A moment hierarchy for spins 1 on a polyhedron of 12 triangles and 3 quadrilaterals

All 11 sites have spin s = 1. H = Σ J Sᵢ·Sⱼ over 24 bonds:
J = 1 on the path 1–2–…–11, 1–9, 1–10, 2–4, 2–5, 2–9, 2–10, 3–8, 3–9, 4–7, 5–10, 6–10, 6–11, 8–11, 9–11
It has 177,147 states and 6 site symmetries. Enclose its ground-state energy E₀.

Bounds are rounded outwards (lower ones down, upper ones up). Gaps and percentages come from the printed bounds.

Luttinger–Tisza. As a matrix, J + diag(μ) ⪰ 0 for μ = 1.7 on {1}, 1.54 on {2,9,10}, 3.12 on {3,5,11}, 2.49 on {4,6,8} and 2.9 on {7}. Then H + ½Σ μSᵢ² is a sum of squares, and E₀ ≥ −½Σ μ s(s+1) = −½(1.7×2 + 3×1.54×2 + 3×3.12×2 + 3×2.49×2 + 2.9×2) ≥ −26.050. With s² instead, unentangled states have ⟨H⟩ ≥ −13.025.

Or split H into solvable pieces and their symmetry images, and add up the minima. S(A) sums the spins on the sites A:
  0.5 S₃·S(2,4,8,9) ≥ −0.5×1×(4 + 1) = −2.5; likewise S₅·S(2,4,6,10) and S₁₁·S(6,8,9,10)
  0.5 S(1,2,9,10)² ≥ 0
  S₇·S(4,6,8) ≥ −1×(3 + 1) = −4
  0.25 S(2,3,4)² ≥ 0; likewise S(2,4,5)², S(3,8,9)², S(5,6,10)², S(6,10,11)² and S(8,9,11)²
Pairs in several pieces get their full J: 2×0.5 = 1 on 2–3, 2–4, 3–4 (and pairs equivalent by symmetry). Subtract the squares' s(s+1) terms, 6.5×2 = 13. So E₀ ≥ −3×2.5 − 4 − 13 = −24.5. Luttinger–Tisza's optimum would make S₇·S(4,6,8) ≈ −5.8, below its minimum.

From above, couple spins of sizes a and b to c (a ⊗ b → c), step by step. In a coupled state Sᵢ acts as gᵢS(A) (projection theorem), with g = 1 at first. Joining A to B adds the energy K times the product S(A)·S(B), where K = Σ J gᵢgⱼ over the bonds between them:
  Align S(3,5,11) to 3: g = 1/3.
  Align S(4,6,8) to 3: g = 1/3.
  Align S(9,10) to 2: g = 1/2, inner bonds 1×1 = 1.
  S₂ with S(9,10), 1 ⊗ 2 → 2: product (6 − 2 − 6)/2 = −1, K = 2×1×(1/2) = 1, energy −1; g scales by (2 − 1)/6 = 1/6 and 5/6.
  S₁ with S(2,9,10), 1 ⊗ 2 → 1: product (2 − 2 − 6)/2 = −3, K = 1×(1/6) + 2×1×(5/12) = 1, energy −3; g scales by (2 − 3)/2 = −1/2 and 3/2.
  S(4,6,8) with S₇, 3 ⊗ 1 → 2: product (6 − 12 − 2)/2 = −4, K = 3×1×(1/3) = 1, energy −4; g scales by (12 − 4)/6 = 4/3 and −1/3.
  S(3,5,11) with S(4,6,7,8), 3 ⊗ 2 → 1: product (2 − 12 − 6)/2 = −8, K = 6×1×(1/3)×(4/9) = 8/9, energy −64/9; g scales by (12 − 8)/2 = 2 and −1.
  S(1,2,9,10) with S(3…8,11), 1 ⊗ 1 → 0: product (0 − 2 − 2)/2 = −2, K = 2×1×(1/4)×(2/3) + 1×(−4/9)×(1/4) + 4×1×(5/8)×(2/3) + 2×1×(−4/9)×(5/8) = 4/3, energy −8/3.
So E₀ ≤ 1 − 1 − 3 − 4 − 64/9 − 8/3 = −151/9, with S = 0.

Matrix-product states of spin 0 keeping 10, 30 and 51 multiplets (1 s) certify E₀ ≤ −17.769, −17.936 and −17.937. From below, minimize ⟨H⟩ over moments that obey ⟨O†O⟩ ≥ 0 for O in a growing span of operators, and two commutator conditions that any ground state meets. Quadratics are Sᵢ·Sⱼ, Sᵢ×Sⱼ and the symmetric traceless tensors SᵢᵃSⱼᵇ (also with i = j). Gaps are relative to the best trial energy, −17.937:
  the identity and the 11 spins, which is Luttinger–Tisza with the best μ (16 moments, <0.1 s): E₀ ≥ −26.003, gap 45%
  + quadratics on the 24 bonds (180 moments, 0.1 s): E₀ ≥ −18.692, gap 4.2%
  + quadratics on 51 pairs within distance 2 (329 moments, 0.3 s): E₀ ≥ −18.413, gap 2.7%
  + quadratics on all 55 pairs (329 moments, 0.3 s): E₀ ≥ −18.396, gap 2.6%
  + ⟨[H, Sᵢ·Sⱼ×Sₖ]⟩ = 0 (329 moments, 0.3 s): E₀ ≥ −18.378, gap 2.5%
  + ⟨[O†, [H, O]]⟩ ≥ 0 (329 moments, 1 s): E₀ ≥ −18.316, gap 2.1%
  + Sᵢ(Sⱼ·Sₖ) and Sᵢ·Sⱼ×Sₖ on connected sites (2743 moments, 12 s): E₀ ≥ −18.021, gap 0.47%
So −1.6383 ≤ E₀/11 ≤ −1.6306. Entanglement gains at least −13.025 + 17.937 = 4.912, and the enclosure's width, 0.084, is 1.7% of that.

The quadratics gain 7.607 in reaching −18.396. That bound falls to −19.100 (9% of the gain lost) without Sᵢ·Sⱼ, falls to −21.836 (45% of the gain lost) without Sᵢ×Sⱼ and falls to −18.401 (under 1% of the gain lost) without the tensors.

Uncertified mean ⟨Sᵢ·Sⱼ⟩ in the last relaxation (trial state in brackets), for 28 of the 55 pairs:
  distance 1: −0.944 (−0.955) on 3 pairs like 1–2, −0.833 (−0.843) on 6 pairs like 2–3, 0.311 (0.363) on 3 pairs like 2–4, −0.049 (−0.026) on 3 pairs like 2–9, −1.184 (−1.192) on 6 pairs like 3–4, −1.291 (−1.293) on 3 pairs like 4–7
  distance 2: 0.753 (0.771) on 3 pairs like 1–3
  distance 3: 0.489 (0.530) on 1–7
The pieces' gap of 37% arises as the trial state's unrounded correlations give 0.5 S₃·S(2,4,8,9) ≈ −2.03 against −2.5, 0.5 S(1,2,9,10)² ≈ 1.1 against 0, S₇·S(4,6,8) ≈ −3.88 against −4 and 0.25 S(2,3,4)² ≈ 0.66 against 0.

With ⟨H⟩ at most the trial energy, quadratics and commutators certify that in any ground state ⟨Sᵢ·Sⱼ⟩, averaged over the 3 pairs like 2–4, is in [−0.335, 0.569], which leaves its sign open. Likewise S(S+1) ≤ 2, so the total spin is at most 1.